The mixture A₆B₄ in a three-dimensional trap, with Gaussian forces

Six bosons A of mass 6 and four bosons B of mass 1 move in ℝ³, each with p²/2m + ½mx² (ħ = ω = 1). A pair at distance r has V = 0 for AA, V = 2 exp(−r²) for AB and V = exp(−r²) for BB. E is the ground-state energy.

Bounds, including those on the pairs' levels, are rounded outwards (lower ones down, upper ones up); a tiny safety margin can shift even round values. The gap and its percentage come from the printed numbers.

The total mass is 36 + 4 = 40. Post's identity makes H − 3/2 a sum of pair terms ½wp² + ½kr² + V, with k = mm′/40 and w = (m + m′)²/(40mm′). Bazley's projection certifies their levels.
pair | number | k | w | √(wk) | first order | level ≥
AA | 15 | 9/10 | 1/10 | 0.3000 | 0.4500 + 0 | 0.4499
AB | 24 | 3/20 | 49/240 | 0.1750 | 0.2625 + 0.6271 | 0.5321
BB | 6 | 1/40 | 1/10 | 0.05000 | 0.0750 + 0.1925 | 0.1354
So E ≥ 1.5 + 15 × 0.4499 + 24 × 0.5321 + 6 × 0.1354 = 21.8313.

The internal kinetic energy of A₆ and B₄ can be reshared, since any normalized mix of pᵢ − P/N, pⱼ − P′/N′ and two species' relative momentum is conjugate to r, with P and P′ their total momenta. A share s from N bosons of total mass M gives like pairs w = 4s/M, and n unlike pairs √w = Σ√(s(N − 1)²/Mn) + √((M + M′)²/40MM′n). A gives 0.939 (was 9/10) to AA and 0.061 (was 1/10) to AB; B gives 0.879 (was 9/10) to AB and 0.121 (was 1/10) to BB (0.19 s to optimize).
pair | w, rounded down | √(wk) | first order | level ≥
AA | 0.939 × 1/9 ≥ 0.10433 | 0.3064 | 0.4596 + 0 | 0.4596
AB | [√(0.061 × 25/864) + √(0.879 × 3/32) + √(5/432)]² ≥ 0.19067 | 0.1691 | 0.2537 + 0.6445 | 0.5254
BB | 0.121 × 1 ≥ 0.12100 | 0.05500 | 0.0825 + 0.1747 | 0.1418
Now E ≥ 1.5 + 15 × 0.4596 + 24 × 0.5254 + 6 × 0.1418 = 21.8544.

From above take exp(−½Σar²), with a = 0.92 for AA, 0.054 for AB and 0.012 for BB. A pair has ⟨r²⟩ = (3/2)R and ⟨exp(−r²)⟩ = (1 + R)^(−3/2), where R is its resistance in a network of conductances a. Modes within A have stiffness 6 × 0.92 + 4 × 0.054 = 5.736 and within B have stiffness 6 × 0.054 + 4 × 0.012 = 0.372. Energies are rounded up.
pair | R | (3/4)a(1/m + 1/m′) | (3/4)kR | ⟨V⟩ | all such pairs
AA | 2/5.736 ≈ 0.3487 | 0.2300 | 0.2354 | 0 | 6.9810
AB | (5/6)/5.736 + (3/4)/0.372 + 1/1.296 ≈ 2.933 | 0.0473 | 0.3300 | 0.2565 | 15.2112
BB | 2/0.372 ≈ 5.3763 | 0.0180 | 0.1009 | 0.0622 | 1.0866
With the centre of mass, E ≤ 24.7788.

So 21.8544 ≤ E ≤ 24.7788. The gap 2.9244 is 45% of the trial state's Σ|⟨V⟩| = 6.53, and resharing gained little. Gaussians of the unrounded widths overshoot the reshared levels by totals of 0.0032 for AA, 2.6365 for AB and 0.2291 for BB, leaving 0.0556 for the trial state's extra kinetic energy and rounding.

Changing only AB gives:
V for AB | A's share to AB | Post | reshared | upper
−2 exp(−r²) | 0.574 | −10.387 | −8.244 | −5.564
exp(−r²) | 0.051 | 19.992 | 20.031 | 21.230
4 exp(−r²) | 0.074 | 23.614 | 23.622 | 29.864